An off-centre donor in a parabolic well

The confinement has ω_z = 0.5. In effective atomic units and without spin, H = ½p² + 0.125(z − 1)² − 1/r. Enclose E, the second level with L_z = m = 1, in the 3D continuum.

Bounds, including intermediate ones, are rounded outwards (lower ones down, upper ones up), and each ε up to which W ≥ 0 is proved is rounded down. Gaps and percentages come from the printed numbers.

Expanded, H = H₀ − 1/r with H₀ = ½p² + 0.125z² − 0.25z + 0.125. Its spectrum in the sector starts at E₀ = 0.5·0.5 = 0.25.

Dropping the harmonic terms leaves the Coulomb level n = 3, so E ≥ −1/18. Giving 0.27p² to the attraction puts its level n = 3 at −(1/18)/0.54. Then H₀ − 0.27p² starts at 0.25·√0.46 ≥ 0.16955. Together, E ≥ 0.06666.

To prove E ≥ ε, show that H − ε has at most one negative eigenvalue. For a share t of the kinetic energy, write H − ε = [t(p² + λ²)/2 − 1/r] + W. The bracket is diagonal in the Sturmians, which are Coulomb functions with the common exponent λ and ⟨1/r⟩ = 1. Its entries are tλn − 1, with n = radial nodes + ℓ + 1, so only the first few are negative. If W ≥ 0, then W ≥ WP(PWP)⁻¹PW for any projector P (Aronszajn), and with P on a few Sturmians that leaves a finite matrix.

Now P takes all Sturmians with n ≤ N. The upper bound is Rayleigh–Ritz's in the same shells, with its own λ, and both are checked in interval arithmetic.
N | functions | λ | t | lower | upper | gap/binding | seconds, given λ
3 | 3 | 0.6 | 0.53 | 0.07 | 0.74 | 9.8 | 0.01
4 | 6 | 0.9 | 0.27 | 0.104 | 0.54 | 6.4 | 0.01
6 | 15 | 1.2 | 0.14 | 0.131 | 0.36 | 3.3 | 0.02
8 | 28 | 1.2 | 0.12 | 0.148 | 0.276 | 1.9 | 0.02
11 | 55 | 1.2 | 0.103 | 0.161 | 0.217 | 0.82 | 0.03
15 | 105 | 1 | 0.13 | 0.166 | 0.195 | 0.42 | 0.04
21 | 210 | 1.2 | 0.09 | 0.1724 | 0.1845 | 0.18 | 0.1
29 | 406 | 2 | 0.033 | 0.1783 | 0.1819 | 0.053 | 0.3
37 | 666 | 2 | 0.032 | 0.18078 | 0.18150 | 0.011 | 1
The binding energy obeys 0.06850 ≤ E₀ − E ≤ 0.06922, and relative gaps use its lower end. The earlier lower bounds fall short of the best upper one by 346% (free atom) and 168% (shared kinetic energy).

Keeping only the lowest angular momenta, at N = 21 and the same λ, with t searched afresh:
max ℓ | its weight in ψ at N = 37 (uncertified) | lower | upper
1 | 0.3925 | 0.04 | 0.79
2 | 0.0283 | 0.07 | 0.59
3 | 0.1973 | 0.113 | 0.47
4 | 0.0334 | 0.122 | 0.38
5 | 0.1145 | 0.139 | 0.34

At N = 21 and λ = 1.2, a small t leaves more Sturmians with tλn < 1, and a large t makes W ≥ 0 fail sooner:
t | 1/(tλ) | W ≥ 0 is proved up to ε = | lower
0.009 | 92.6 | 0.24239 | none found
0.02 | 41.7 | 0.23308 | none found
0.05 | 16.7 | 0.20766 | 0.07
0.09 | 9.26 | 0.17368 | 0.1724
0.17 | 4.90 | 0.10536 | 0.1053

The best Ritz function's moments (uncertified) are ⟨1/r⟩ ≈ 0.129, ⟨x² + y²⟩ ≈ 124, ⟨z²⟩ ≈ 1.95 and ⟨z⟩ ≈ 0.975.

Other levels, bounded the same way:
sector | level | lower | upper | level − E ≥ | ≤
m = 0 | 1 | −0.331356 | −0.331355 | −0.512856 | −0.512135
m = 2 | 1 | 0.1742 | 0.1754 | −0.0073 | −0.0053
m = 1 | 1 | 0.081085 | 0.081088 | −0.100415 | −0.099692

Varying the offset, which leaves E₀ the same:
offset | binding at least | at most
0.1 | 0.0714 | 0.0742
0.6 | 0.0702 | 0.0731
1 | 0.06850 | 0.06922